Choosing operators to bound an ionization energy: 5 electrons in 5 orbitals of the thioformyl radical with its S–C–H angle at 165°

The thioformyl radical (CHS, SMILES [CH]=S), with its S–C–H angle set to 165°. It lies in the xy plane. Bond lengths in Å: C–S 1.56. We keep 5 electrons in 5 localized ROHF/def2-SVP orbitals of the doublet, and freeze the other 18. Filled in the mean field: 1 = σ(C–S), 2 = πz(C–S). Half filled: 3 = π*(C–S). Empty: 4 = πz*(C–S), 5 = σ*(C–S).

Let a_p and b_p remove an up and a down electron from orbital p, and E_pq = a_p†a_q + b_p†b_q. Then H = Σ h_pq E_pq + ½ Σ (pq|rs) (E_pq E_rs − δ_qr E_ps) is defined by these rounded integrals, with h_pq = h_qp and (pq|rs) = (qp|rs) = (rs|pq). Any others are set to zero. That can drop small repulsion integrals. With that and the rounding, this H is only a model of the active space. Energies are in millihartree.
h11 = −2934, h22 = −2063, h33 = −1885, h44 = −1898, h55 = −1737, h13 = 9, h15 = −129, h24 = −133, h35 = −14
(11|11) = 700, (11|22) = 462, (11|33) = 445, (11|44) = 472, (11|55) = 578, (22|22) = 417, (22|33) = 355, (22|44) = 403, (22|55) = 431, (33|33) = 451, (33|44) = 417, (33|55) = 418, (44|44) = 472, (44|55) = 447, (55|55) = 539
(12|12) = 56, (13|13) = 28, (14|14) = 28, (15|15) = 118, (23|23) = 10, (24|24) = 112, (25|25) = 27, (34|34) = 20, (35|35) = 26, (45|45) = 34
(11|13) = −11, (11|15) = 64, (11|24) = 51, (11|35) = 6, (22|13) = −6, (22|24) = −11, (22|35) = 5, (33|13) = 15, (33|15) = 69, (33|24) = 67, (33|35) = 3, (44|13) = 2, (44|15) = 66, (44|24) = 68, (55|13) = −10, (55|15) = 40, (55|24) = 19, (55|35) = 3
(12|14) = 20, (12|25) = −8, (12|34) = 6, (12|45) = 38, (13|15) = 7, (13|24) = 8, (13|35) = 19, (14|23) = 3, (14|25) = 19, (14|34) = 5, (14|45) = 19, (15|24) = 87, (15|35) = −9, (23|25) = 2, (23|34) = 7, (24|35) = −8, (34|45) = 4

Let E₁ be the lowest energy of this finite-basis H for 5 electrons with total spin 1/2 (sector 1), and E₂ that for 4 electrons with total spin 0 (sector 2), in the same orbitals. To bound E₂ − E₁ we need both energies from both sides. ⟨H⟩ is linear in the moments γ_pq = ⟨E_pq⟩ and Γ(pq|rs) = ⟨E_pq E_rs⟩ − δ_qr γ_ps, the spin-free one- and two-electron reduced density matrices (RDMs). As H is real, we can take the state to be real, with γ_pq = γ_qp and Γ(pq|rs) = Γ(rs|pq) = Γ(qp|sr). Minimizing ⟨H⟩ over all values of the moments that meet a chosen set of necessary conditions is a semidefinite program, and gives a lower bound (the variational 2-RDM method, or bootstrap).

Our operators are the excitations E_pq, the triplet excitations M_pq = √6 b_p†a_q, the singlet pairs S_pq = b_q a_p + b_p a_q, the triplet pairs T_pq = √6 a_q a_p, the hole pairs S† and T†, and c_p = √2 a_p and c†. The square roots only clear fractions. Averaging a state over all directions of its spin leaves γ and Γ unchanged, so we always do so, for trial states too. Then γ and Γ determine the averages of our operators' products. Normal ordering gives
⟨E_pq†E_rs⟩ = δ_pr γ_qs + Γ(qp|rs)
⟨M_pq†M_rs⟩ = 3δ_pr γ_qs − Γ(qp|rs) − 2Γ(qs|rp)
⟨S_pq†S_rs⟩ = Γ(pr|qs) + Γ(ps|qr)
⟨T_pq†T_rs⟩ = Γ(pr|qs) − Γ(ps|qr)
For holes, add 2δ_pq w_rs + 2δ_rs w_pq − δ_ps w_rq − δ_rq w_ps to each Γ(pq|rs), where w = δ − γ.

The N-representability conditions that we impose are:
- Sum rules, two for the number of electrons and one for the total spin: in sector 1, Σ γ_pp = 5, Σ_r Γ(pq|rr) = 4γ_pq and Σ Γ(pq|qp) = −4, and in sector 2, Σ γ_pp = 4, Σ_r Γ(pq|rr) = 3γ_pq and Σ_r Γ(pr|rq) = 0.
- Box bounds: 0 ≤ γ_pp ≤ 2, 0 ≤ Γ(pp|qq) ≤ 4, and any other γ is within ±1 and Γ within ±2.
- ⟨A†A⟩ ≥ 0 for each single operator A above.
- The square O†O has ⟨O†O⟩ ≥ 0 for every real combination O of the operators in a chosen basis, so that their moment matrix ⟨A†B⟩ is positive semidefinite. It has a block for each type of operator, and the constant 1 counts as type E. Complete blocks give the P (S, T), Q (S†, T†) and G (E, M) conditions.

This H is small enough to diagonalize, so we do that first. To make a trial state for each sector, we take the main kets of its exact lowest state, and optimize and round their amplitudes. Each trial state, which we don't normalize, gives an upper bound. In its kets, pq creates the singlet pair a_p†b_q† + a_q†b_p†, pp creates a_p†b_p†, and a lone p creates a_p†.
ψ₁ = 200|11 22 3⟩ − 35|11 44 3⟩ − 10|22 55 3⟩ − 9|11 23 4⟩ − 6|15 24 3⟩ + 5|12 45 3⟩ + 4|11 24 3⟩ − 4|11 55 3⟩ + 4|22 35 1⟩ − 3|22 44 3⟩ + 3|44 55 3⟩ + 2|15 44 3⟩
Its energy is U₁ ≈ −7506.665, and its correlation energy, counted from its first ket, is 43. The orbitals hold 1.98, 1.93, 1.00, 0.07 and 0.02 electrons.

ψ₂ = 200|11 22⟩ − 40|11 44⟩ + 35|11 24⟩ − 10|22 55⟩ + 5|12 45⟩ − 5|15 24⟩ − 4|11 55⟩ + 4|15 22⟩ − 3|11 33⟩ + 3|13 22⟩ − 3|22 33⟩ + 3|44 55⟩ − 2|15 44⟩ − 2|22 44⟩ − 2|24 55⟩ + |12 34⟩
Its energy is U₂ ≈ −7208.776, and its correlation energy, counted from the determinant of its most occupied natural orbitals, is 50. The orbitals hold 1.99, 1.86, 0.00, 0.13 and 0.01 electrons, each rounded separately. We also solve each sector with complete blocks beforehand, and use those bounds and the exact energies to decide when to stop.

Each sector's gap is its U minus its lower bound, a gain is a rise of that bound, and the window on E₂ − E₁ is the sum of the two gaps. We use one basis for both sectors. We start from 21 operators, and add 18 by a quick search in sector 1 that, after each solve, takes the candidate with the highest estimated gain per operator. That gives this basis:
Block E: 1, E11, E13, E15, E22, E24, E35, E42, E51, E55
Block M: M11, M13, M15, M22, M24, M33, M44, M51, M55
Block S: S11, S15, S44, S55
Block S†: all but S12†, S14†, S23†, S25†, S34† and S45†
Block T: T15, T24
Block T†: T15†
Block c: c1, c5
Block c†: c1†, c5†
The bounds are then −7613.4 and −7336.0.

At each step we look for single operators or groups of up to three that would rule out either sector's minimizer, and shortlist them by cheap estimates that use the trial states. We try each candidate by solving both sectors again, and keep the one that narrows the window most per operator. Those that we show or work through are picked afterwards: the winner, the best for each sector alone, and a sample that favours the better ones. We give each with the lowest eigenvalue that its block would have at each sector's minimizer. It can gain only where that is negative. Choices are made before rounding, and ties or very near ties are broken arbitrarily. Gains, losses and computed bounds follow from the rounded gaps, so a very small gain or loss shows as zero. Moments, matrix entries, weights and other diagnostics are each rounded from unrounded values, so they can disagree in the last digits, or show as zero when small. Numbers are computed in floating point unless they are called proved. Proved bounds are rounded outwards, and their differences come from the printed numbers. By the minimizer we mean the optimal moments, taken near their analytic centre if they aren't unique.

The dual solution is a certificate: it writes ⟨H⟩ as the bound plus nonnegative terms, such as weighted squares. A term's slack is its value in ψ, so the slacks add up to the gap and show where the bound, or ψ, falls short. In a tight certificate, an operator's square can therefore have a large weight only if the operator nearly annihilates ψ. A certificate's split into squares isn't unique, so squares that we quote in different places can come from different splits.

Step 1. The gaps are 106.7 and 127.2. We try 22 candidates, and show 9.
Sector 2. Slack in each block or other part of the certificate, leaving out any that rounds to zero: box bounds 32, E 6, M 19, S† 70.
Sector 2. Terms with most slack, taking at most one from each block: the square of S33† + 0.99 S55† + 0.95 S11† + 0.76 S44† + … with weight 6.7 has 58; the square of M24 + 0.74 M22 − 0.42 M15 + 0.34 M44 + … with weight 41 has 17.
The minimizer in sector 2 has Γ(25|25) = −0.26 (−0.04 in ψ₂; coefficient 27 in ⟨H⟩, counting every term with this moment), Γ(45|45) = −0.03 (0.01 in ψ₂; coefficient 34 in ⟨H⟩), Γ(24|24) = −0.48 (−0.36 in ψ₂; coefficient 112 in ⟨H⟩), Γ(22|22) = 1.72, Γ(44|44) = 0.17 and Γ(55|55) = 0.01. For O = S55 + 0.7 S44 + 0.3 S22,
⟨O†O⟩ = 2Γ(55|55) + 0.98Γ(44|44) + 0.18Γ(22|22) + 2.8Γ(45|45) + 1.2Γ(25|25) + 0.84Γ(24|24) = 0.02 + 0.17 + 0.31 − 0.08 − 0.31 − 0.40 = −0.29, against 0.084 in ψ₂.
add | eigenvalue in sector 1 | in sector 2 | gain in sector 1 | in sector 2
E14, E23 | −1.9 | −1.9 | 11.8 | 11.8
E33 | −0.11 | −0.70 | 0.7 | 5.3
E44 | −0.083 | −0.57 | 0.7 | 5.3
M42 | −2.7 | −2.7 | 29.1 | 28.7
M53 | −4.6 | −5.6 | 22.4 | 14.6
S22 | −0.13 | −0.20 | 1.6 | 2.6
S33 | −1.4 | −3.8 | 12.6 | 50.5
T13†, T24† | −4.0 | −3.9 | 15.9 | 13.6
T24† | −0.058 | 0 | 1.1 | 0.0
We keep S33, which takes a singlet pair from π*(C–S). Since S33 takes an electron from the nearly empty π*(C–S), it nearly annihilates ψ₂, and its square averages to only 0.0016 there. The new certificate in sector 2 has S33 in the square of S33 + 0.26 S15 + 0.14 S55 + 0.09 S44 + …, with weight 42, and its cross terms with S33 supply 24 of the coefficient 26 of Γ(35|35) in ⟨H⟩.

Step 2. The gaps are 94.1 and 76.7. We try 22 candidates, and show 8.
Sector 2. Slack by part: box bounds 32, E 6, M 20, S 1, S† 18.
Sector 2. The off-diagonal moments that lower the minimizer's energy most, relative to ψ₂, are Γ(15|33) = −0.36 (0.00 in ψ₂; coefficient 138 in ⟨H⟩), Γ(14|25) = −0.77 (0.00 in ψ₂; coefficient 38 in ⟨H⟩), Γ(12|34) = −2 (0.00 in ψ₂; coefficient 12 in ⟨H⟩) and Γ(34|45) = −2 (0.00 in ψ₂; coefficient 8 in ⟨H⟩).
The minimizer in sector 2 has Γ(14|23) = −2 (−0.01 in ψ₂; coefficient 6 in ⟨H⟩), γ22 = 1.73, γ33 = 0.04, Γ(11|33) = 0.07, Γ(13|24) = −0.14, Γ(13|31) = −0.03, Γ(22|44) = 0.03 and Γ(24|42) = 0.03. For O = M13 − 0.6 M42,
⟨O†O⟩ = [3γ33 − 2Γ(11|33) − Γ(13|31)] + 0.36[3γ22 − 2Γ(22|44) − Γ(24|42)] + 1.2[Γ(13|24) + 2Γ(14|23)] = 0.01 + 1.84 − 4.97 = −3.12, against 1.9 in ψ₂.
add | eigenvalue 1 | eigenvalue 2 | gain 1 | gain 2
E12, E43, E45 | −2.5 | −2.8 | 27.8 | 19.7
E23, E25 | −2.0 | −2.0 | 8.1 | 6.9
E33 | −0.12 | −0.39 | 1.3 | 2.9
E44 | −0.12 | −0.28 | 1.3 | 2.9
M31 | −2.9 | −2.0 | 12.3 | 12.3
M35 | −5.7 | −5.5 | 26.1 | 9.9
M42 | −2.7 | −2.8 | 29.7 | 27.3
S34, S45 | −1.9 | −2.0 | 14.8 | 6.1
We keep M42, which moves an electron from πz(C–S) to πz*(C–S) and flips its spin. To see why M24 and M42 go together, note that M24|11 44 3⟩ = −M42|11 22 3⟩. These kets have amplitudes −35 and 200 in ψ₁, so they cancel in M24 − 0.17 M42. Its square averages to 0.011 in ψ₁, against 0.19 for M24 alone. The new certificate in sector 1 has M42 in the square of M15 − 0.89 M11 + 0.85 M24 − 0.23 M42 + …, with weight 32, and its cross terms with M42 supply 29 of the coefficient 38 of Γ(14|25) in ⟨H⟩.

Step 3. The gaps are 64.4 and 49.4. We try 21 candidates, and show 11.
The minimizer in sector 2 has Γ(13|24) = −0.16 (−0.01 in ψ₂; coefficient 16 in ⟨H⟩) and Γ(13|13) = −0.17 (−0.03 in ψ₂; coefficient 28 in ⟨H⟩). For A = E13, B = E35, C = E31 and D = E42,
⟨A†A⟩ = γ33 + Γ(13|31) = 0.015
⟨A†B⟩ = Γ(13|53) = −0.001, ⟨B†B⟩ = γ55 + Γ(35|53) = 0.013
⟨A†C⟩ = Γ(13|13) = −0.17, ⟨B†C⟩ = γ15 + Γ(13|35) = 0.16, ⟨C†C⟩ = γ11 + Γ(13|31) = 1.97
⟨A†D⟩ = Γ(13|24) = −0.16, ⟨B†D⟩ = Γ(24|35) = 0.01, ⟨C†D⟩ = Γ(13|42) = 0.05, ⟨D†D⟩ = γ22 + Γ(24|42) = 1.89
So O = A − 0.7B + 0.1C + 0.1D has ⟨O†O⟩ = −0.027, against 0.039 in ψ₂.
add | eigenvalue 1 | eigenvalue 2 | gain 1 | gain 2
E12, E43 | −1.6 | −2.0 | 11.1 | 11.9
E31 | −0.084 | −0.037 | 2.1 | 1.8
E33 | −0.13 | −0.33 | 1.4 | 0.7
E44 | −0.14 | −0.26 | 1.4 | 0.7
E53 | −0.037 | −0.17 | 1.0 | 1.7
M31 | −0.057 | −0.046 | 0.7 | 0.9
M35 | −5.7 | −5.6 | 26.4 | 10.0
S13 | −0.025 | −0.23 | 0.0 | 1.1
S24 | −0.066 | −0.24 | 0.8 | 1.1
T13 | −2.8 | −4.0 | 11.7 | 11.9
T13†, T24† | −4.0 | −3.9 | 14.3 | 13.4
We keep M35, which moves an electron from σ*(C–S) to π*(C–S) and flips its spin. Since M35 takes an electron from the nearly empty σ*(C–S), it nearly annihilates ψ₁, and its square averages to only 0.022 there. The new certificate in sector 1 has M35 in the square of M55 + 0.88 M11 + 0.31 M35 − 0.13 M44 + …, with weight 51, and its cross terms with M35 supply all of the coefficient 8 of Γ(34|45) in ⟨H⟩.

Step 4. The gaps are 38.0 and 39.4. We try 22 candidates, and show 9.
Sector 1. Slack by part: box bounds 12.0, single operators 0.7, E 3.7, M 8.5, S 1.1, S† 11.7, T 0.1, T† 0.2.
The minimizer in sector 2 has Γ(12|34) = −2 (0.00 in ψ₂; coefficient 12 in ⟨H⟩), Γ(14|32) = 1.96 (0.00 in ψ₂; coefficient 6 in ⟨H⟩), Γ(11|33) = 0.03, Γ(13|31) = −0.01, Γ(22|44) = 0.06 and Γ(24|42) = 0.06. For O = T13 + T24,
⟨O†O⟩ = [Γ(11|33) − Γ(13|31)] + [Γ(22|44) − Γ(24|42)] + 2[Γ(12|34) − Γ(14|32)] = 0.04 + 0.00 − 7.92 = −7.88, against less than 0.01 in ψ₂.
add | eigenvalue 1 | eigenvalue 2 | gain 1 | gain 2
E12, E43 | −1.6 | −2.0 | 11.1 | 11.9
E31 | −0.089 | −0.025 | 1.2 | 0.8
M53 | −0.10 | −0.59 | 1.2 | 1.7
S13 | −0.020 | −0.27 | 0.3 | 1.2
S24 | −0.12 | −0.24 | 1.3 | 1.2
S35 | −1.8 | −2.5 | 5.7 | 7.2
T13 | −2.8 | −3.9 | 12.3 | 11.9
T13†, T24† | −4.0 | −3.9 | 12.3 | 11.9
T24† | −0.0044 | 0.0001 | 0.1 | 0.0
We keep T13, which takes a triplet pair from σ(C–S) and π*(C–S). The new certificate in sector 1 has T13 in the square of T24 + 0.77 T15 + 0.12 T13, with weight 13, and its cross terms with T13 supply 3.0 of the coefficient 12 of Γ(12|34) in ⟨H⟩.

Step 5. The gaps are 25.72 and 27.47. We try 20 candidates, and show 8.
Sector 1. Slack by part: single operators 0.7, E 3.0, M 8.7, S 1.0, S† 11.5, T 0.6, T† 0.2.
Sector 2. Slack by part: single operators 0.1, E 2.7, M 7.3, S 1.7, S† 15.5, T 0.2.
The minimizer in sector 2 has Γ(34|54) = −1.29 (0.00 in ψ₂; coefficient 8 in ⟨H⟩), Γ(33|55) = 0.00, Γ(35|53) = 0.00 and Γ(44|44) = 0.09. For O = S35 + S44,
⟨O†O⟩ = [Γ(33|55) + Γ(35|53)] + 2Γ(44|44) + 4Γ(34|54) = 0.00 + 0.18 − 5.16 = −4.98, against 0.15 in ψ₂.
add | eigenvalue 1 | eigenvalue 2 | gain 1 | gain 2
E31 | −0.080 | −0.026 | 0.94 | 0.85
E33 | −0.25 | −0.41 | 0.74 | 0.75
E44 | −0.24 | −0.33 | 0.74 | 0.75
E53 | −0.066 | −0.20 | 0.77 | 1.77
M34, M45 | −2.7 | −3.6 | 4.09 | 6.78
M43, M54 | −1.6 | −3.6 | 2.64 | 6.88
S35 | −1.8 | −2.5 | 4.73 | 7.23
T35 | −0.076 | −0.54 | 0.15 | 0.71
We keep S35, which takes a singlet pair from π*(C–S) and σ*(C–S).

Step 6. The gaps are 20.99 and 20.24. We try 20 candidates, and show 8.
The minimizer in sector 2 has Γ(25|25) = −0.24 (−0.04 in ψ₂; coefficient 27 in ⟨H⟩), Γ(45|45) = −0.04 (0.01 in ψ₂; coefficient 34 in ⟨H⟩), Γ(22|22) = 1.77, Γ(24|24) = −0.38, Γ(44|44) = 0.10 and Γ(55|55) = 0.03. For O = S55 + 0.9 S44 + 0.3 S22,
⟨O†O⟩ = 2Γ(55|55) + 1.62Γ(44|44) + 0.18Γ(22|22) + 3.6Γ(45|45) + 1.2Γ(25|25) + 1.08Γ(24|24) = 0.06 + 0.16 + 0.32 − 0.14 − 0.29 − 0.41 = −0.30, against 0.050 in ψ₂.
add | eigenvalue 1 | eigenvalue 2 | gain 1 | gain 2
E53 | −0.022 | −0.19 | 0.80 | 2.80
S22 | −0.17 | −0.19 | 2.83 | 3.63
S24 | −0.11 | −0.24 | 1.12 | 1.36
S12†, S45† | −0.066 | −0.074 | 2.53 | 4.94
T35 | −0.011 | −0.50 | 0.02 | 1.02
T13†, T24† | −0.37 | −0.0033 | 1.27 | 0.13
T24† | −0.016 | 0.0001 | 0.22 | 0.00
T35† | −0.00070 | −0.0063 | 0.01 | 0.18
We keep S22, which takes a singlet pair from πz(C–S). The new certificate in sector 2 has S22 in the square of S55 + 0.39 S33 + 0.34 S15 + 0.17 S22 + …, with weight 31, and its cross terms with S22 supply 21 of the coefficient 27 of Γ(25|25) in ⟨H⟩.

Step 7. The gaps are 18.16 and 16.61. We try 18 candidates, and show 6.
Sector 1. Terms with most slack: the square of M15 − 0.28 M11 − 0.26 M55 + 0.18 M13 + … with weight 120 has 3.8; the square of E15 − 0.45 E55 − 0.37 E11 + 0.98 + … with weight 418 has 2.1.
Sector 2. Slack by part: E 2.8, M 7.1, S 1.8, S† 4.7, T 0.2.
Sector 2. Terms with most slack: the square of M15 − 0.19 M24 + 0.19 M13 + 0.09 M22 + … with weight 132 has 4.2; the square of S13† + 0.56 S15† + 0.46 S24† + 0.19 S11† + … with weight 53 has 2.7; the square of E15 − 0.39 E55 − 0.36 E11 + 0.87 + … with weight 378 has 1.7.
The minimizer in sector 1 has Γ(12|45) = −0.095 (−0.03 in ψ₁; coefficient 76 in ⟨H⟩), Γ(45|54) = −0.03 (0.00 in ψ₁; coefficient 34 in ⟨H⟩), γ11 = 1.97, γ55 = 0.03 and Γ(12|21) = −1.89. For O = E45 + 0.7 E21,
⟨O†O⟩ = [γ55 + Γ(45|54)] + 0.49[γ11 + Γ(12|21)] + 1.4Γ(12|45) = 0.000 + 0.039 − 0.133 = −0.094, against 0.0079 in ψ₁.
add | eigenvalue 1 | eigenvalue 2 | gain 1 | gain 2
E21, E45 | −0.063 | −0.030 | 4.18 | 2.73
E33 | −0.0074 | −0.35 | 0.27 | 0.95
E53 | −0.024 | −0.18 | 0.75 | 2.65
M14, M52, M54 | −0.037 | −0.37 | 0.06 | 1.03
M53 | −0.056 | −0.56 | 0.86 | 2.39
T35† | −0.0031 | −0.0062 | 0.06 | 0.11
We keep E21 and E45. The new certificate in sector 1 has E21 in the square of E45 + 0.72 E21, with weight 111.

Step 8. The gaps are 13.98 and 13.88. We try 26 candidates, and show 9.
The minimizer in sector 2 has Γ(15|33) = −0.36 (0.00 in ψ₂; coefficient 138 in ⟨H⟩), γ33 = 0.01, Γ(11|33) = 0.01, Γ(13|31) = 0.00, Γ(13|35) = 0.18, Γ(33|55) = 0.01 and Γ(35|53) = −0.01. For O = M13 − M53,
⟨O†O⟩ = [3γ33 − 2Γ(11|33) − Γ(13|31)] + [3γ33 − 2Γ(33|55) − Γ(35|53)] + 2[Γ(13|35) + 2Γ(15|33)] = 0.01 + 0.02 − 1.08 = −1.05, against 0.01 in ψ₂.
add | eigenvalue 1 | eigenvalue 2 | gain 1 | gain 2
E14, E23 | −0.24 | −0.011 | 1.16 | 0.34
E25 | −0.0033 | −0.013 | 0.03 | 0.48
E31 | −0.041 | −0.018 | 0.72 | 0.84
E33 | −0.026 | −0.39 | 0.10 | 1.18
E34 | −0.20 | −0.0011 | 0.81 | 0.15
E41 | −0.0090 | −0.066 | 0.46 | 3.09
M53 | −0.058 | −0.61 | 0.75 | 2.82
T13†, T24† | −0.51 | −0.0059 | 1.97 | 0.18
T35† | −0.0033 | −0.0044 | 0.08 | 0.15
We keep M53, which moves an electron from π*(C–S) to σ*(C–S) and flips its spin.

Step 9. The gaps are 13.23 and 11.06. We try 24 candidates, and show 8.
Sector 2. Terms with most slack: the square of S24† + 0.92 S15† + 0.82 S11† + 0.6 S13† + … with weight 29 has 2.5; the square of E45 + 0.46 E21 with weight 162 has 1.4.
The minimizer in sector 1 has Γ(14|41) = −0.11 (−0.07 in ψ₁; coefficient 28 in ⟨H⟩) and Γ(12|45) = −0.063 (−0.035 in ψ₁; coefficient 76 in ⟨H⟩). For A = E14, B = E45 and C = E21,
⟨A†A⟩ = γ44 + Γ(14|41) = 0
⟨A†B⟩ = Γ(14|54) = 0.001, ⟨B†B⟩ = γ55 + Γ(45|54) = 0.043
⟨A†C⟩ = Γ(12|14) = 0.010, ⟨B†C⟩ = Γ(12|45) = −0.063, ⟨C†C⟩ = γ11 + Γ(12|21) = 0.092
So O = A − 0.8B − 0.6C has ⟨O†O⟩ = −0.013, against 0.0050 in ψ₁.
add | eigenvalue 1 | eigenvalue 2 | gain 1 | gain 2
E14 | −0.0066 | −0.0025 | 0.15 | 0.06
E25 | −0.0021 | −0.011 | 0.01 | 0.35
E41 | −0.0059 | −0.017 | 0.53 | 2.42
M31 | −0.031 | −0.029 | 0.45 | 0.71
S12, S34, S45 | −0.082 | −0.045 | 0.76 | 1.78
S12†, S14†, S45† | −0.022 | −0.047 | 0.35 | 1.75
T13†, T24† | −0.42 | −0.0047 | 1.57 | 0.16
T24† | −0.016 | 0.0001 | 0.12 | 0.00
We keep E41, which moves an electron from σ(C–S) to πz*(C–S).

Step 10. The gaps are 12.70 and 8.64. We try 24 candidates, and show 11.
The minimizer in sector 2 has Γ(23|43) = −0.15 (0.00 in ψ₂; coefficient 14 in ⟨H⟩), Γ(22|44) = 0.06, Γ(24|42) = 0.06 and Γ(33|33) = 0.01. For O = S33 + 0.8 S24,
⟨O†O⟩ = 2Γ(33|33) + 0.64[Γ(22|44) + Γ(24|42)] + 3.2Γ(23|43) = 0.02 + 0.08 − 0.48 = −0.38, against 0.064 in ψ₂.
add | eigenvalue 1 | eigenvalue 2 | gain 1 | gain 2
E14, E23 | −0.19 | −0.016 | 1.07 | 0.57
E25 | −0.00047 | −0.0032 | 0.00 | 0.02
E31 | −0.046 | −0.0063 | 0.73 | 0.16
E34 | −0.17 | −0.0010 | 0.67 | 0.12
E53 | −0.022 | −0.044 | 0.52 | 0.32
M14, M23 | −0.16 | −0.055 | 0.45 | 0.45
M14, M43 | −0.0059 | −0.24 | 0.00 | 0.26
M31 | −0.044 | −0.021 | 0.57 | 0.50
S12, S34, S45 | −0.082 | −0.031 | 0.81 | 0.54
S24 | −0.051 | −0.28 | 0.16 | 1.30
T13†, T24† | −0.42 | −0.0047 | 1.51 | 0.14
We keep S24, which takes a singlet pair from πz(C–S) and πz*(C–S). Note that S24|11 24⟩ = S22|11 22⟩. These kets have amplitudes 35 and 200 in ψ₂, so they cancel in S24 − 0.17 S22. Its square averages to 0.013 in ψ₂, against 0.12 for S24 alone. The new certificate in sector 2 has S24 in the square of S24 + 0.76 S15 + 0.17 S44 − 0.15 S22 + …, with weight 34, and its cross terms with S24 supply −20 of the coefficient −22 of Γ(22|24) in ⟨H⟩.

Step 11. The gaps are 12.54 and 7.34. We try 24 candidates, and show 8.
The minimizer in sector 1 has γ44 = 0.11 (0.07 in ψ₁) and γ55 = 0.028 (0.016 in ψ₁). For A = T15† and B = T24†,
⟨A†A⟩ = 6 − 3γ11 − 3γ55 + Γ(11|55) − Γ(15|51) = 0
⟨A†B⟩ = Γ(12|54) − Γ(14|52) = −0.019, ⟨B†B⟩ = 6 − 3γ22 − 3γ44 + Γ(22|44) − Γ(24|42) = 0
So O = A + B has ⟨O†O⟩ = −0.038, against 0.0076 in ψ₁.
add | eigenvalue 1 | eigenvalue 2 | gain 1 | gain 2
E53 | −0.022 | −0.047 | 0.52 | 0.41
M14, M23 | −0.17 | −0.048 | 0.52 | 0.29
M14, M52 | −0.029 | −0.031 | 0.09 | 0.47
M31 | −0.042 | −0.017 | 0.52 | 0.57
S12, S34, S45 | −0.087 | −0.026 | 0.77 | 0.48
T13†, T24† | −0.44 | −0.0034 | 1.49 | 0.04
T24† | −0.019 | 0.0004 | 0.14 | 0.00
T35† | −0.0018 | −0.0032 | 0.05 | 0.03
We keep M31, which moves an electron from σ(C–S) to π*(C–S) and flips its spin.

Step 12. The gaps are 12.02 and 6.77. We try 23 candidates, and show 9.
Sector 1. Slack by part: single operators 1.0, E 2.9, M 3.9, S 1.0, S† 2.2, T 0.7, T† 0.3.
Sector 1. Off the diagonal, the energy is lowered most by Γ(15|24) = −0.197 (−0.163 in ψ₁; coefficient 174 in ⟨H⟩), Γ(15|44) = −0.06 (−0.01 in ψ₁; coefficient 132 in ⟨H⟩) and Γ(13|35) = −0.12 (−0.02 in ψ₁; coefficient 38 in ⟨H⟩).
Sector 2. Slack by part: single operators 0.4, E 2.5, M 1.8, S 1.0, S† 1.0, T 0.1.
Sector 2. Terms with most slack: the square of M55 + 0.87 M11 − 0.71 M15 − 0.57 M13 + … with weight 47 has 1.0; the square of E15 − 0.36 E11 − 0.36 E55 + 0.87 + … with weight 346 has 1.0.
The minimizer in sector 2 has Γ(14|34) = −0.088 (0.00 in ψ₂; coefficient 10 in ⟨H⟩), Γ(11|33) = 0.00, Γ(13|31) = 0.00 and Γ(44|44) = 0.07. For O = S13 + 0.7 S44,
⟨O†O⟩ = [Γ(11|33) + Γ(13|31)] + 0.98Γ(44|44) + 2.8Γ(14|34) = 0.000 + 0.069 − 0.246 = −0.177, against 0.072 in ψ₂.
add | eigenvalue 1 | eigenvalue 2 | gain 1 | gain 2
E23 | −0.0019 | −0.0070 | 0.04 | 0.06
E31 | −0.035 | −0.0036 | 0.57 | 0.12
E52 | −0.000033 | −0.000092 | 0.01 | 0.03
E54 | −0.0028 | −0.0017 | 0.27 | 0.28
S13 | −0.041 | −0.17 | 0.52 | 0.62
T13† | −0.014 | −0.0023 | 0.51 | 0.03
T13†, T24† | −0.46 | −0.0024 | 1.60 | 0.03
T24† | −0.023 | 0.0007 | 0.19 | 0.00
T35† | −0.00036 | −0.0012 | 0.01 | 0.01
We keep S13, which takes a singlet pair from σ(C–S) and π*(C–S). Note that S13|13 22⟩ = S11|11 22⟩. These kets have amplitudes 3 and 200 in ψ₂, so they cancel in S13 − 0.015 S11. Its square averages to 0.00063 in ψ₂, against 0.0013 for S13 alone. The new certificate in sector 2 has S13 in the square of S13 + 0.5 S33 − 0.4 S55 + 0.06 S44 − 0.03 S11 + …, with weight 35, and its cross terms with S13 supply 8.8 of the coefficient 10 of Γ(14|34) in ⟨H⟩.

Step 13. The gaps are 11.50 and 6.15. We try 23 candidates, and show 9.
The minimizer in sector 1 has Γ(12|34) = −0.26 (0.00 in ψ₁; coefficient 12 in ⟨H⟩), γ11 = 1.98, γ44 = 0.12, Γ(12|21) = −1.89 and Γ(34|43) = −0.08. For O = E34 + 0.9 E21,
⟨O†O⟩ = [γ44 + Γ(34|43)] + 0.81[γ11 + Γ(12|21)] + 1.8Γ(12|34) = 0.04 + 0.07 − 0.47 = −0.36, against 0.10 in ψ₁.
add | eigenvalue 1 | eigenvalue 2 | gain 1 | gain 2
E14, E23 | −0.24 | −0.0049 | 1.39 | 0.18
E23 | −0.0026 | −0.0037 | 0.05 | 0.02
E34 | −0.20 | −0.0010 | 0.91 | 0.11
E44 | −0.042 | −0.0038 | 0.17 | 0.15
E54 | −0.0015 | −0.0020 | 0.16 | 0.33
M14, M23 | −0.19 | 0 | 0.68 | 0.00
M14, M41, M52 | −0.032 | −0.032 | 0.15 | 0.69
T13†, T24† | −0.51 | −0.0031 | 1.87 | 0.06
T35† | −0.00066 | −0.0021 | 0.03 | 0.03
We keep E34, which moves an electron from πz*(C–S) to π*(C–S).

Step 14. The gaps are 10.59 and 6.04. We try 22 candidates, and show 10.
Sector 1. Terms with most slack: the square of M15 − 0.53 M11 − 0.47 M55 + 0.45 M24 + … with weight 75 has 2.2; the square of E15 − 0.63 E11 − 0.61 E55 + 1.51 + … with weight 233 has 1.7.
The minimizer in sector 1 has Γ(13|35) = −0.13 (−0.02 in ψ₁; coefficient 38 in ⟨H⟩) and Γ(13|24) = −0.12 (0.00 in ψ₁; coefficient 16 in ⟨H⟩). For A = E35, B = E24 and C = E31,
⟨A†A⟩ = γ55 + Γ(35|53) = 0.027
⟨A†B⟩ = Γ(24|53) = −0.010, ⟨B†B⟩ = γ44 + Γ(24|42) = 0.09
⟨A†C⟩ = γ15 + Γ(13|35) = −0.169, ⟨B†C⟩ = Γ(13|24) = −0.12, ⟨C†C⟩ = γ11 + Γ(13|31) = 1.03
So O = A + 0.3B + 0.2C has ⟨O†O⟩ = −0.012, against 0.038 in ψ₁.
add | eigenvalue 1 | eigenvalue 2 | gain 1 | gain 2
E31 | −0.035 | −0.0042 | 0.58 | 0.14
E32 | −0.00010 | −0.00013 | 0.00 | 0.00
E43 | −0.000091 | −0.017 | 0.01 | 0.07
E54 | −0.0019 | −0.0023 | 0.18 | 0.37
S12, S45 | −0.00040 | −0.011 | 0.00 | 0.33
S12†, S45† | −0.018 | −0.016 | 0.32 | 0.47
T23, T45 | −0.012 | −0.057 | 0.11 | 0.15
T13† | −0.015 | −0.0033 | 0.50 | 0.07
T13†, T24† | −0.063 | −0.0034 | 1.07 | 0.07
T24† | −0.035 | 0.0002 | 0.51 | 0.00
We keep E31, which moves an electron from σ(C–S) to π*(C–S).

Step 15. The gaps are 10.01 and 5.90. We try 22 candidates, and show 10.
The minimizer in sector 2 has Γ(14|25) = −0.047 (0.00 in ψ₂; coefficient 38 in ⟨H⟩), Γ(15|24) = −0.177 (−0.144 in ψ₂; coefficient 174 in ⟨H⟩), Γ(11|22) = 3.68, Γ(12|21) = −1.83, Γ(44|55) = 0.008 and Γ(45|54) = 0.008. For O = S45 + 0.1 S12,
⟨O†O⟩ = [Γ(44|55) + Γ(45|54)] + 0.01[Γ(11|22) + Γ(12|21)] + 0.2[Γ(14|25) + Γ(15|24)] = 0.0160 + 0.0185 − 0.0448 = −0.0103, against 0.0014 in ψ₂.
add | eigenvalue 1 | eigenvalue 2 | gain 1 | gain 2
E12 | −0.0090 | −0.0010 | 0.04 | 0.02
E14 | −0.018 | −0.0035 | 0.43 | 0.21
E23 | −0.0018 | −0.0045 | 0.04 | 0.03
E44 | −0.016 | −0.0026 | 0.05 | 0.12
E53 | −0.019 | −0.046 | 0.59 | 0.30
E54 | −0.0031 | −0.0023 | 0.12 | 0.36
M25, M41, M52 | −0.030 | −0.0063 | 0.39 | 0.02
S12, S45 | 0 | −0.011 | 0.00 | 0.33
T13†, T24† | −0.063 | −0.0021 | 1.03 | 0.04
T35† | −0.00033 | −0.0021 | 0.01 | 0.04
We keep E53, which moves an electron from π*(C–S) to σ*(C–S).

Step 16. The gaps are 9.42 and 5.60. We try 22 candidates, and show 11.
The minimizer in sector 1 has Γ(45|54) = 0.014 (0.003 in ψ₁; coefficient 34 in ⟨H⟩). For A = T45 and B = T12,
⟨A†A⟩ = Γ(44|55) − Γ(45|54) = 0
⟨A†B⟩ = Γ(14|25) − Γ(15|24) = 0.18, ⟨B†B⟩ = Γ(11|22) − Γ(12|21) = 5.69
So O = A − 0.03B has ⟨O†O⟩ = −0.0057, against 0.0019 in ψ₁.
add | eigenvalue 1 | eigenvalue 2 | gain 1 | gain 2
E12, E52, E54 | −0.039 | −0.024 | 1.03 | 1.96
E12, E54 | −0.038 | −0.020 | 0.91 | 1.18
E33 | −0.016 | −0.0032 | 0.05 | 0.11
E44 | −0.014 | −0.0024 | 0.05 | 0.11
E54 | −0.010 | −0.0020 | 0.18 | 0.33
M14, M41, M52 | −0.013 | −0.032 | 0.06 | 0.78
T12, T45 | −0.0058 | −0.0036 | 0.19 | 0.11
T35 | −0.0017 | −0.000001 | 0.00 | 0.00
T13† | −0.012 | −0.0025 | 0.43 | 0.04
T13†, T24† | −0.064 | −0.0025 | 0.91 | 0.05
T35† | −0.00025 | −0.0019 | 0.02 | 0.03
We keep E12 and E54.

Step 17. The gaps are 8.51 and 4.42. We try 20 candidates, and show 11.
Sector 1. Slack by part: single operators 0.9, E 2.5, M 2.4, S 1.0, S† 1.4, T 0.1, T† 0.2.
The minimizer in sector 2 has Γ(12|41) = −0.271 (−0.248 in ψ₂; coefficient 40 in ⟨H⟩). For A = E14, B = E12 and C = E54,
⟨A†A⟩ = γ44 + Γ(14|41) = 0
⟨A†B⟩ = γ24 + Γ(12|41) = −0.0036, ⟨B†B⟩ = γ22 + Γ(12|21) = 0.019
⟨A†C⟩ = Γ(14|45) = −0.011, ⟨B†C⟩ = Γ(12|45) = −0.048, ⟨C†C⟩ = γ44 + Γ(45|54) = 0.14
So O = A + 0.8B + 0.3C has ⟨O†O⟩ = −0.011, against 0.0053 in ψ₂.
add | eigenvalue 1 | eigenvalue 2 | gain 1 | gain 2
E14 | −0.011 | −0.010 | 0.58 | 0.36
E23 | −0.0072 | −0.0035 | 0.00 | 0.00
E25 | −0.0073 | −0.010 | 0.14 | 0.35
E32 | −0.0025 | −0.00037 | 0.06 | 0.03
E33 | −0.0074 | −0.00082 | 0.05 | 0.03
E43 | −0.00041 | −0.0040 | 0.03 | 0.04
E52 | −0.0016 | −0.0061 | 0.12 | 0.78
M14, M41, M52 | −0.032 | −0.026 | 0.24 | 0.34
T12, T45 | −0.0056 | −0.0069 | 0.07 | 0.17
T13†, T24† | −0.070 | 0.0012 | 1.16 | 0.00
T24† | −0.033 | 0.0021 | 0.88 | 0.00
We keep E14, which moves an electron from πz*(C–S) to σ(C–S).

Step 18. The gaps are 7.93 and 4.06. We try 17 candidates, and show 7.
The minimizer in sector 2 has Γ(14|52) = −0.007 (0.000 in ψ₂; coefficient 38 in ⟨H⟩) and Γ(25|52) = −0.018 (−0.012 in ψ₂; coefficient 27 in ⟨H⟩). For A = E14 and B = E25,
⟨A†A⟩ = γ44 + Γ(14|41) = 0.001
⟨A†B⟩ = Γ(14|52) = −0.0070, ⟨B†B⟩ = γ55 + Γ(25|52) = 0
So O = A + B has ⟨O†O⟩ = −0.013, against 0.0025 in ψ₂.
add | eigenvalue 1 | eigenvalue 2 | gain 1 | gain 2
E25 | −0.012 | −0.010 | 0.47 | 0.94
E43 | −0.0081 | −0.0020 | 0.33 | 0.02
E52 | −0.0015 | −0.0057 | 0.11 | 0.78
M14, M52 | −0.021 | −0.024 | 0.11 | 0.32
S12, S45 | 0 | −0.010 | 0.00 | 0.27
S12†, S45† | −0.0090 | −0.013 | 0.08 | 0.34
T24† | −0.027 | 0.0015 | 0.60 | 0.00
We keep E25, which moves an electron from σ*(C–S) to πz(C–S).

Step 19. The gaps are 7.46 and 3.12. We try 17 candidates, and show 9.
The minimizer in sector 1 has γ55 = 0.023 (0.016 in ψ₁). For A = T15† and B = T35†,
⟨A†A⟩ = 6 − 3γ11 − 3γ55 + Γ(11|55) − Γ(15|51) = 0
⟨A†B⟩ = −3γ13 + Γ(13|55) − Γ(15|53) = −0.0117, ⟨B†B⟩ = 6 − 3γ33 − 3γ55 + Γ(33|55) − Γ(35|53) = 3.03
So O = A + 0.004B has ⟨O†O⟩ = −0.000045, against 0.0060 in ψ₁.
add | eigenvalue 1 | eigenvalue 2 | gain 1 | gain 2
E23 | −0.023 | −0.0052 | 0.50 | 0.04
E23, E43, E52 | −0.038 | −0.0078 | 1.23 | 0.93
E32 | −0.0087 | −0.0013 | 0.19 | 0.06
E33 | −0.0085 | −0.00035 | 0.16 | 0.04
E52 | −0.0065 | −0.0065 | 0.46 | 0.87
M14, M43, M52 | −0.036 | −0.020 | 0.27 | 0.28
T35 | 0.0072 | −0.014 | 0.00 | 0.04
T24† | −0.0085 | 0.0020 | 0.42 | 0.00
T35† | −0.000045 | 0.0014 | 0.00 | 0.00
We keep E52, which moves an electron from πz(C–S) to σ*(C–S).

Step 20. The gaps are 7.00 and 2.250. We try 17 candidates, and show 10.
The minimizer in sector 1 has Γ(14|32) = 0.036 (0.00 in ψ₁; coefficient 6 in ⟨H⟩), Γ(14|41) = −0.106 (−0.073 in ψ₁; coefficient 28 in ⟨H⟩), γ33 = 0.98, γ44 = 0.108 and Γ(23|32) = −0.92. For O = E14 − 0.5 E23,
⟨O†O⟩ = [γ44 + Γ(14|41)] + 0.25[γ33 + Γ(23|32)] − Γ(14|32) = 0.002 + 0.015 − 0.036 = −0.019, against 0.013 in ψ₁.
add | eigenvalue 1 | eigenvalue 2 | gain 1 | gain 2
E23 | −0.028 | −0.0070 | 0.60 | 0.048
E43 | −0.016 | −0.0028 | 0.48 | 0.031
E44 | −0.0025 | −0.00023 | 0.11 | 0.007
M14, M43, M52 | −0.046 | −0.020 | 0.28 | 0.233
S12, S45 | −0.0034 | −0.015 | 0.02 | 0.311
S23, S34 | −0.023 | −0.00044 | 0.22 | 0.004
S12†, S45† | −0.0092 | −0.010 | 0.14 | 0.211
T13† | −0.0014 | 0.0033 | 0.03 | 0.000
T13†, T24† | −0.046 | 0.0031 | 0.57 | 0.000
T24† | −0.0064 | 0.0041 | 0.24 | 0.000
We keep E23, which moves an electron from π*(C–S) to πz(C–S).

Step 21. The gaps are 6.40 and 2.202. We try 13 candidates, and show 7.
The minimizer in sector 1 has Γ(23|34) = −0.21 (−0.11 in ψ₁; coefficient 14 in ⟨H⟩) and Γ(25|34) = −0.05 (0.00 in ψ₁; coefficient 0 in ⟨H⟩). For A = E25, B = E23 and C = E43,
⟨A†A⟩ = γ55 + Γ(25|52) = 0.004
⟨A†B⟩ = γ35 + Γ(23|52) = −0.002, ⟨B†B⟩ = γ33 + Γ(23|32) = 0.062
⟨A†C⟩ = Γ(25|34) = −0.051, ⟨B†C⟩ = Γ(23|34) = −0.214, ⟨C†C⟩ = γ33 + Γ(34|43) = 0.90
So O = A + 0.7B + 0.2C has ⟨O†O⟩ = −0.013, against 0.032 in ψ₁.
add | eigenvalue 1 | eigenvalue 2 | gain 1 | gain 2
E33 | −0.0024 | −0.00012 | 0.02 | 0.010
E43 | −0.014 | −0.0013 | 0.17 | 0.015
M14, M43, M52 | −0.031 | −0.019 | 0.15 | 0.223
M14, M52 | −0.025 | −0.019 | 0.11 | 0.217
S12, S45 | −0.0014 | −0.015 | 0.00 | 0.315
S23, S34 | −0.021 | −0.00020 | 0.19 | 0.004
T35 | 0.0070 | −0.0081 | 0.00 | 0.017
We keep E43, which moves an electron from π*(C–S) to πz*(C–S).

Step 22. The gaps are 6.23 and 2.187. We try 11 candidates, and show 7.
Sector 1. Off the diagonal, the energy is lowered most by Γ(15|24) = −0.190 (−0.163 in ψ₁; coefficient 174 in ⟨H⟩), Γ(24|42) = −0.020 (0.005 in ψ₁; coefficient 112 in ⟨H⟩), Γ(13|35) = −0.07 (−0.02 in ψ₁; coefficient 38 in ⟨H⟩) and Γ(15|15) = −0.112 (−0.100 in ψ₁; coefficient 118 in ⟨H⟩).
Sector 2. Slack by part: single operators 0.14, E 1.49, M 0.23, S 0.08, S† 0.12, T 0.13.
The minimizer in sector 1 has Γ(34|43) = −0.076 (−0.04 in ψ₁; coefficient 20 in ⟨H⟩), Γ(23|34) = −0.21 (−0.11 in ψ₁; coefficient 14 in ⟨H⟩), Γ(22|33) = 1.87, Γ(23|32) = −0.91, Γ(24|33) = 0.07 and Γ(33|44) = 0.076. For O = S34 + 0.1 S23,
⟨O†O⟩ = [Γ(33|44) + Γ(34|43)] + 0.01[Γ(22|33) + Γ(23|32)] + 0.2[Γ(23|34) + Γ(24|33)] = 0.0000 + 0.0096 − 0.0280 = −0.0184, against 0.036 in ψ₁.
add | eigenvalue 1 | eigenvalue 2 | gain 1 | gain 2
M12, M14, M52 | −0.027 | −0.023 | 0.15 | 0.268
M14, M52 | −0.025 | −0.019 | 0.12 | 0.218
S12, S25, S45 | −0.0024 | −0.017 | 0.01 | 0.394
S12, S45 | 0 | −0.015 | 0.00 | 0.310
S23, S34 | −0.019 | −0.00013 | 0.19 | 0.000
T35 | 0.0066 | −0.0030 | 0.00 | 0.007
T24† | −0.0071 | 0.0036 | 0.16 | 0.000
We keep M14 and M52. Note that M14|12 45⟩ = M52|11 22⟩ and M14|15 24⟩ = −M52|11 22⟩. In ψ₂, |12 45⟩, |15 24⟩ and |11 22⟩ have amplitudes 5, −5 and 200, so they cancel in M14 − 0.05 M52. Its square averages to 0.0020 in ψ₂, against 0.016 for M14 alone. The new certificate in sector 2 has M52 in the square of M14 − 0.06 M52, with weight 15.

With 25 operators added, the gaps are 6.11 and 1.969. We stop here, because little is left to gain in this way. Complete blocks would leave 5.12 and 1.719.

The sum-of-squares certificate for the conditions that we chose, rounded to rational numbers and verified in exact arithmetic, proves E₁ ≥ −7512.78. These are some of its main squares:
weight | operator | slack
414 | E15 + 0.27 E24 − 0.25 E55 + 0.6 + … | 0.6
91 | M15 − 0.36 M55 + 0.33 M24 − 0.26 M11 + … | 1.0
86 | E24 − 0.18 E55 + 0.18 E42 + 0.2 + … | 0.4
18 | M24 + 0.2 M35 − 0.17 M42 + 0.12 M22 + … | 0.3
Note that E24|11 44 3⟩ = E42|11 22 3⟩. These kets have amplitudes −35 and 200 in ψ₁, so they cancel in E24 + 0.17 E42. Its square averages to 0.022 in ψ₁, against 0.080 for E24 alone.

The sum-of-squares certificate for the conditions that we chose, rounded to rational numbers and verified in exact arithmetic, proves E₂ ≥ −7210.745. These are some of its main squares:
weight | operator | slack
453 | E15 + 0.24 E24 + 0.13 E42 + 0.15 + … | 0.30
122 | E24 − 0.38 E22 − 0.25 E55 + 0.55 + … | 0.44
50 | M15 + 0.5 M24 + 0.29 M55 + 0.28 M11 + … | 0.07
28 | M55 + 0.89 M44 + 0.88 M11 + 0.72 M22 + … | 0.03

With the trial states, we have proved −7512.78 ≤ E₁ ≤ −7506.66 and −7210.75 ≤ E₂ ≤ −7208.77, and so 295.91 ≤ E₂ − E₁ ≤ 304.01. In particular, sector 1 is the lower. This holds for this rounded H, and is not a bound for the real molecule. Our earlier diagonalization gave E₂ − E₁ ≈ 298.19.